Casimir bounds for a Heisenberg magnet on a graph of nine sites and nine bonds

Site i has spin sᵢ and spin vector Sᵢ (ħ = 1). Enclose the lowest eigenvalue E₀ of
  (a) H = S₁·S₂ + S₂·S₃ + S₂·S₄ + S₄·S₅ + S₄·S₆ + S₅·S₇ + S₆·S₈ + S₇·S₉ + S₈·S₉, with all spins 1/2
  (b) H = 2S₁·S₂ + 2S₂·S₃ + 2S₂·S₄ + S₄·S₅ + S₄·S₆ + S₅·S₇ + S₆·S₈ + 3S₇·S₉ + 3S₈·S₉, with spin 1 on sites 1, 3, 5, 6 and 9; 1/2 on sites 2, 4, 7 and 8
  (c) H = S₁·S₂ + S₂·S₃ + 2S₂·S₄ + 2S₄·S₅ + S₄·S₆ + 2S₅·S₇ + S₆·S₈ + S₇·S₉ + 2S₈·S₉, with all spins 1/2

Bounds are rounded outwards (lower ones down, upper ones up). Percentages come from the rounded numbers as printed.

(a) Giving each term its own lowest eigenvalue, E₀ ≥ −27/4. Larger blocks can do better, and the addition of angular momenta solves some of them.

If the spins of two groups of sites add up to p ≥ q, the scalar product of their spin vectors is at least −q(p + 1). Allowing stars (a site with some of its neighbours), write H as the sum of the left sides in
  S₂·(S₁ + S₃ + S₄) ≥ −(1/2)·(5/2) = −5/4
  S₅·(S₄ + S₇) ≥ −(1/2)·2 = −1
  S₆·(S₄ + S₈) ≥ −1
  S₉·(S₇ + S₈) ≥ −1
So E₀ ≥ −17/4 = −4.25.

For an upper bound, take a + b − c − d, where a = (1,2)(4,5)(6,8)(7,9), b = (1,2)(4,6)(5,7)(8,9), c = (2,3)(4,5)(6,8)(7,9), d = (2,3)(4,6)(5,7)(8,9) are products of singlets (↑↓ − ↓↑)/√2, with the free spin up. Between two of them, Sᵢ·Sⱼ is −3/4 or 3/4 times the overlap if their bonds link i to j in an odd or even number of steps, and otherwise 0. So
  ⟨a|H|a⟩ = (3/4)(−1 − 1 − 1 − 1) = −3
  ⟨a|b⟩ = 1/4, ⟨a|H|b⟩ = (3/16)(−1 − 1 − 1 − 1 − 1 − 1 − 1) = −21/16
  ⟨a|c⟩ = −1/2, ⟨a|H|c⟩ = (−3/8)(−1 − 1 − 1 − 1 − 1) = 15/8
  ⟨a|d⟩ = −1/8, ⟨a|H|d⟩ = (−3/32)(−1 − 1 − 1 − 1 − 1 − 1 − 1 − 1) = 3/4
  ⟨b|H|b⟩ = (3/4)(−1 − 1 − 1 − 1) = −3
  ⟨b|c⟩ = −1/8, ⟨b|H|c⟩ = (−3/32)(−1 − 1 − 1 − 1 − 1 − 1 − 1 − 1) = 3/4
  ⟨b|d⟩ = −1/2, ⟨b|H|d⟩ = (−3/8)(−1 − 1 − 1 − 1 − 1) = 15/8
  ⟨c|H|c⟩ = (3/4)(−1 − 1 − 1 − 1) = −3
  ⟨c|d⟩ = 1/4, ⟨c|H|d⟩ = (3/16)(−1 − 1 − 1 − 1 − 1 − 1 − 1) = −21/16
  ⟨d|H|d⟩ = (3/4)(−1 − 1 − 1 − 1) = −3
and ⟨H⟩ = [−3 + 2·(−21/16) − 2·(15/8) − 2·(3/4) − 3 − 2·(3/4) − 2·(15/8) − 3 + 2·(−21/16) − 3]/[1 + 2·(1/4) − 2·(−1/2) − 2·(−1/8) + 1 − 2·(−1/8) − 2·(−1/2) + 1 + 2·(1/4) + 1] = −37/10 = −3.7.

Hence −4.25 ≤ E₀ ≤ −3.7, a gap of 15% of the trial energy's depth below the spectrum's mean (at 0). Numerically (uncertified) E₀ ≈ −3.9026, so the lower bound has 63% of the slack.

(b) Term by term, E₀ ≥ −31/2.

Allowing stars, write H as the sum of the left sides in
  S₂·(S₁ + S₃) ≥ −(1/2)·3 = −3/2
  S₂·(S₁ + S₃ + S₄) ≥ −(1/2)·(7/2) = −7/4
  S₄·(S₂ + S₅ + S₆) ≥ −7/4
  S₇·(S₅ + S₉) ≥ −3/2
  S₈·(S₆ + S₉) ≥ −3/2
  2S₉·(S₇ + S₈) ≥ −2·1·2 = −4
The shared terms add up: 1 + 1 = 2 for S₁·S₂, S₂·S₃, S₂·S₄; 1 + 2 = 3 for S₇·S₉, S₈·S₉. So E₀ ≥ −12.

For an upper bound, take the state with
  S₁ + S₃ + S₄ (spin 5/2) and S₂ + S₅ + S₆ (spin 5/2) coupled to spin 0, with scalar product −35/4
  S₉ and S₇ + S₈ (spin 1) coupled to spin 0, with scalar product −2
In a group of sites at its largest spin p, Sᵢ acts as sᵢ/p times the group's spin, and an inner bond gives sᵢsⱼ. A bond between separate factors of the state gives ⟨Sᵢᶻ⟩⟨Sⱼᶻ⟩. This gives ⟨H⟩ = 2·(−7/10) + 2·(−7/10) + 2·(−7/20) − 7/10 − 7/10 + 3·(−1) + 3·(−1) = −109/10 = −10.9.

Hence −12 ≤ E₀ ≤ −10.9, a gap of 10% of the trial energy's depth below the spectrum's mean (at 0). Numerically E₀ ≈ −11.2988, so the lower bound has 64% of the slack.

(c) Term by term, E₀ ≥ −39/4.

Allowing stars, write H as the sum of the left sides in
  S₅·S₇ ≥ −(1/2)·(3/2) = −3/4
  S₂·(S₁ + S₃ + S₄) ≥ −(1/2)·(5/2) = −5/4
  S₄·(S₂ + S₅ + S₆) ≥ −5/4
  S₅·(S₄ + S₇) ≥ −1
  S₈·(S₆ + S₉) ≥ −1
  S₉·(S₇ + S₈) ≥ −1
Here 1 + 1 = 2 for S₅·S₇, S₂·S₄, S₄·S₅, S₈·S₉. So E₀ ≥ −25/4 = −6.25.

For an upper bound, take −2a + 2b − c − d, where a = (1,2)(4,6)(5,7)(8,9), b = (1,6)(2,4)(5,7)(8,9), c = (1,2)(4,5)(6,8)(7,9), d = (1,2)(4,5)(6,7)(8,9). Between two of them, Sᵢ·Sⱼ is −3/4 or 3/4 times the overlap if their bonds link i to j in an odd or even number of steps, and otherwise 0. So
  ⟨a|H|a⟩ = (3/4)(−1 − 1 − 2 − 2) = −9/2
  ⟨a|b⟩ = −1/2, ⟨a|H|b⟩ = (−3/8)(−1 − 2 − 1 − 2 − 2) = 3
  ⟨a|c⟩ = 1/4, ⟨a|H|c⟩ = (3/16)(−1 − 2 − 1 − 2 − 1 − 1 − 2) = −15/8
  ⟨a|d⟩ = 1/2, ⟨a|H|d⟩ = (3/8)(−1 − 2 − 1 − 2 − 2) = −3
  ⟨b|H|b⟩ = (3/4)(−2 − 2 − 2) = −9/2
  ⟨b|c⟩ = −1/8, ⟨b|H|c⟩ = (−3/32)(−1 − 2 − 2 − 1 − 2 − 1 − 1 − 2) = 9/8
  ⟨b|d⟩ = −1/4, ⟨b|H|d⟩ = (−3/16)(−1 − 2 − 2 − 1 − 2 − 2) = 15/8
  ⟨c|H|c⟩ = (3/4)(−1 − 2 − 1 − 1) = −15/4
  ⟨c|d⟩ = 1/2, ⟨c|H|d⟩ = (3/8)(−1 − 2 − 1 − 1 − 2) = −21/8
  ⟨d|H|d⟩ = (3/4)(−1 − 2 − 2) = −15/4
and ⟨H⟩ = [4·(−9/2) − 8·3 + 4·(−15/8) + 4·(−3) + 4·(−9/2) − 4·(9/8) − 4·(15/8) − 15/4 + 2·(−21/8) − 15/4]/[4 − 8·(−1/2) + 4·(1/4) + 4·(1/2) + 4 − 4·(−1/8) − 4·(−1/4) + 1 + 2·(1/2) + 1] = −139/26 ≤ −5.3461.

Hence −6.25 ≤ E₀ ≤ −5.3461, a gap of 17% of the trial energy's depth below the spectrum's mean (at 0). Numerically E₀ ≈ −5.7002, so the lower bound has 61% of the slack.